Frustrating spins 1/2 on a 10-site fragment of the face-centred cubic lattice

All 10 sites have spin s = 1/2. H = Σ J Sᵢ·Sⱼ over 20 bonds:
J = 1 on 1–4, 2–4, 3–4, 4–6, 4–7, 4–8, 4–9, 5–10, 6–10, 8–10
J = x on 1–2, 1–3, 2–6, 3–7, 5–6, 5–8, 6–8, 6–9, 7–8, 8–9
As x rises from 0, bound the first point x* at which the ground state's total spin changes.

Bounds are rounded outwards (lower ones down, upper ones up), and the intercepts and slopes of the states' lines are rounded up. Percentages come from the printed bounds.

Write H = A + xB. For x ≤ 0, Lieb–Mattis applies to the sublattices {1,2,3,5…9} and {4,10}, of spins 8×1/2 = 4 and 2×1/2 = 1, so S = 3. Let E be the lowest energy with S = 3, and F that of the other 5 sectors. Certified diagonalization (<0.1 s) gives, at x = 0:
S | multiplets | energy ≥ | slope ⟨B⟩ ≤
0 | 42 | −2.140 | −1.394
1 | 90 | −2.632 | 0.451
2 | 75 | −3.125 | 1.501
3 | 35 | −3.446 | 2.380
4 | 9 | −1.531 | 2.475
5 | 1 | 2.499 | 2.501

Split B into solvable pieces, with S(…) summing spins:
  0.5 S₆·S(2,5,9) ≥ −0.5×(1/2)×(3/2 + 1) = −0.625; likewise S₈·S(5,7,9)
  0.5 S₁·S(2,3) ≥ −0.5×(1/2)×(1 + 1) = −0.5; likewise S₃·S(1,7)
  0.5 S₂·S(1,6) ≥ −0.5×(1/2)×(1 + 1) = −0.5; likewise S₇·S(3,8)
  0.25 S(5,6,8)² ≥ 0.25×(1/2)×(3/2) = 0.1875
  0.25 S(6,8,9)² ≥ 0.25×(1/2)×(3/2) = 0.1875
Pairs in several pieces get their full J: 2×0.5 = 1 on 1–2, 1–3, 2–6, 5–6, 6–8, 6–9 (and pairs equivalent by symmetry). Subtract the squares' s(s+1) terms, 1.5×0.75 = 1.125. So B ≥ −2×0.625 − 2×0.5 − 2×0.5 + 0.1875 + 0.1875 − 1.125 = −4. By Weyl, F ≥ −3.125 − 4x while E's state at x = 0 gives E ≤ −3.445 + 2.38x, so x* ≥ 0.32/6.38 ≥ 0.0501.

E and F are concave, so they lie above their chords and below their states' lines ⟨A⟩ + x⟨B⟩. The spin holds while one of E's lines is under F's chords, and has changed once one of F's lines is under E's chords. A coarse scan first finds the spin changed at x = 0.5, so start there.
x = 0.5: E ≥ −2.29 with line −3.376 + 2.174x, and F ≥ −3.07 (S = 0) with line −1.883 − 2.371x.
  −3.445 + 2.38x minus F's chord is −0.32 at 0 and 0.815 at 0.5, so x* ≥ 0.5×0.32/1.135 ≥ 0.14.
  −1.883 − 2.371x minus E's chord is 1.563 at 0 and −0.7785 at 0.5, so x* ≤ 0.5×1.563/2.3415 ≤ 0.34.
x = 0.2: E ≥ −2.974 with line −3.441 + 2.342x, and F ≥ −2.866 (S = 2) with line −3.082 + 1.085x.
  [0, 0.2] is safe: at worst, at 0.2, −2.972 < −2.866.
  −3.441 + 2.342x minus F's chord is −0.1066 at 0.2 and 0.8 at 0.5, so x* ≥ 0.2 + 0.3×0.1066/0.9066 ≥ 0.235.
  −3.082 + 1.085x minus E's chord is 0.109 at 0.2 and −0.2495 at 0.5, so x* ≤ 0.2 + 0.3×0.109/0.3585 ≤ 0.292.
x = 0.32: E ≥ −2.695 with line −3.43 + 2.303x, and F ≥ −2.793 (S = 2) with line −2.904 + 0.35x.
  −3.441 + 2.342x minus F's chord is −0.1066 at 0.2 and 0.10144 at 0.32, so x* ≥ 0.2 + 0.12×0.1066/0.20804 ≥ 0.2614.
  −2.904 + 0.35x minus E's chord is 0.14 at 0.2 and −0.097 at 0.32, so x* ≤ 0.2 + 0.12×0.14/0.237 ≤ 0.2709.
x = 0.265: E ≥ −2.8215 with line −3.4369 + 2.3227x, and F ≥ −2.8137 (S = 2) with line −2.9221 + 0.4096x.
  [0.2, 0.265] is safe: at worst, at 0.265, −2.821 < −2.814.
  −3.4369 + 2.3227x minus F's chord is −0.0076845 at 0.265 and 0.099364 at 0.32, so x* ≥ 0.265 + 0.055×0.0076845/0.1070485 ≥ 0.2689.
  −2.9221 + 0.4096x minus E's chord is 0.007944 at 0.265 and −0.096028 at 0.32, so x* ≤ 0.265 + 0.055×0.007944/0.103972 ≤ 0.2693.

So 0.2689 ≤ x* ≤ 0.2693. The width is 0.15% of the lower end, and Weyl's bound reached 19% of that end. To first order in x, S = 0 would cross at (−2.14 + 3.446)/(2.38 + 1.394) ≈ 0.346. Classical spins start to cant near 0.263. Further diagonalization finds a ground state with S = 2 at x = 0.27; S = 0 at x = 0.5, 1, 1.5 and 2; S = 1 at x = 3, 5 and 10.